Is there a bond in the 13qδ state of LiH³⁺?

An electron in ℝ³ has H = −½Δ − 3/r_A − 1/r_B in atomic units, with A and B fixed R apart. In ξ = (r_A+r_B)/R and η = (r_B−r_A)/R, the level that becomes 13q in the united atom, 13qδ, has axial angular momentum m = 2, no node in ξ and 10 nodes in η. With its energy E(R), does W = E + 3/R have a well, or dip under its limit at infinite R?

Bounds are rounded outwards (lower ones down, upper ones up), with the well's depth rounded down and distances after "good to" up. The percentage comes from the printed numbers.

The levels 3dδ, 4fδ, … differ only in η nodes and never cross. At large R the first 10 go to A's n = 3 to 11 and B's n = 3, so 13qδ ends at −1/32 on B (in a tie B's state is lower, as it feels the larger neighbour), with n = 4 and parabolic numbers n₁ = 0, n₂ = 1. There W ≈ −1/32 − 18/R² + 216/R³ (uncertified), which attracts at long range through the n = 4 state's dipole in the field of charge 3.

With E = −2p²/R², 2r_Ar_B(H−E) is the sum of X = −∂(ξ²−1)∂ + 4/(ξ²−1) + p²(ξ²−1) − 4Rξ on ξ > 1 and Y = −∂(1−η²)∂ + 4/(1−η²) + p²(1−η²) − 2Rη on |η| < 1. X's lowest eigenvalue α and Y's eleventh β grow with p and cancel at the level, so 13qδ lies above a trial energy exactly when α + β > 0 there. On Laguerre and Legendre series, X and Y are diagonal plus a sum of squares. Dropping the squares beyond a cut gives exact floors under α and β, and zeroing the coefficients beyond it gives ceilings.
An uncertified scan of the curve suggests three distances, and their energies the trial value W = −0.026, where p² = 1.5R + 0.013R²:
R = 80, p² ≈ 203.20: α ≥ −272 and β ≥ 282, so α + β ≥ 10.
R = 100, p² ≈ 280.00: α ≤ −338.2 and β ≤ 337.7, so α + β ≤ −0.5.
R = 120, p² ≈ 367.20: α ≥ −405.2 and β ≥ 406.0, so α + β ≥ 0.8.
So W is under −0.026 at 100 but above it at 80 and 120, and has a minimum between. Shorter cuts at N Laguerre and L Legendre terms show how many that takes:
N | L | W(80) ≥ | W(100) ≤ | W(120) ≥ | well? | time
2 | 16 | −0.04043 | −0.02170 | −0.06769 | undecided | 20 ms
3 | 18 | −0.03051 | −0.02407 | −0.05554 | undecided | 20 ms
3 | 20 | −0.02389 | −0.02534 | −0.04151 | undecided | 20 ms
3 | 23 | −0.02274 | −0.02605 | −0.02705 | undecided | 30 ms
3 | 26 | −0.02272 | −0.02612 | −0.02615 | undecided | 30 ms
4 | 29 | −0.02222 | −0.02613 | −0.02588 | yes | 20 ms

Closer triples narrow it. W(104) is at least 2.8×10⁻⁵ under W(102) and 3.8×10⁻⁶ under W(106). W(104.8) is at least 2.9×10⁻⁸ under W(104.6) and 2.6×10⁻⁷ under W(105). W(104.72) is at least 1.4×10⁻⁹ under W(104.7) and 1.5×10⁻⁹ under W(104.74). So a minimum lies within 0.02 of 104.72, where W ≤ −0.026228.

Here are more enclosures along 13qδ. The kinetic energy T, and W's slope, which the virial theorem gives as −(W+T)/R from unrounded values, are uncertified.
R | E | W + 1/32 | T | slope
63 | [−0.0592, −0.0591] | [0.0196, 0.0198] | 0.0699 | −0.00093
84 | [−0.05929, −0.05928] | [0.00767, 0.00769] | 0.0486 | −0.00030
104 | [−0.05508, −0.05507] | [0.00501, 0.00503] | 0.0268 | −5.6×10⁻⁶
124 | [−0.05004, −0.05003] | [0.00540, 0.00542] | 0.0260 | −1.2×10⁻⁶
170 | [−0.04512, −0.04511] | [0.00377, 0.00379] | 0.0343 | −4.0×10⁻⁵
260 | [−0.04182, −0.04181] | [0.00096, 0.00098] | 0.0363 | −2.3×10⁻⁵

To cover the gaps between these points, note that the product RE falls as R grows, with slope −T. So a floor under E at R keeps W ≥ −0.0266 inwards as far as (RE + 3)/(−0.0266):
E(124) ≥ −0.05004 gives RW ≥ −3.20496, good to 120.5.
E(120.5) ≥ −0.05076 gives RW ≥ −3.11658, good to 117.2.
E(117.2) ≥ −0.05153 gives RW ≥ −3.039316, good to 114.3.
E(114.3) ≥ −0.05227 gives RW ≥ −2.974461, good to 111.9.
E(111.9) ≥ −0.05291 gives RW ≥ −2.920629, good to 109.8.
E(109.8) ≥ −0.05348 gives RW ≥ −2.872104, good to 108.
E(108) ≥ −0.05398 gives RW ≥ −2.82984, good to 106.4.
E(106.4) ≥ −0.05442 gives RW ≥ −2.790288, good to 104.9.
E(104.9) ≥ −0.05483 gives RW ≥ −2.751667, good to 103.5.
E(103.5) ≥ −0.05521 gives RW ≥ −2.714235, good to 102.1.
In all, 20 steps reach 0, the shortest 1.4 long at R = 105. W ≥ −0.0263 takes 50 steps (0.9 s). W ≥ −0.02624 takes 128 steps (2.2 s).

So the least W for R ≤ 124 is in [−0.02624, −0.026228], a gap of 3.1% of the depth 0.000388 that comes next. Leaving the well outwards costs at least 0.000388 hartree, as W(124) ≥ −0.02584. Its bottom is at least 0.0050 above −1/32, so this well is only metastable. The attractive tail suggests another, shallow well beyond R = 260, which isn't examined here.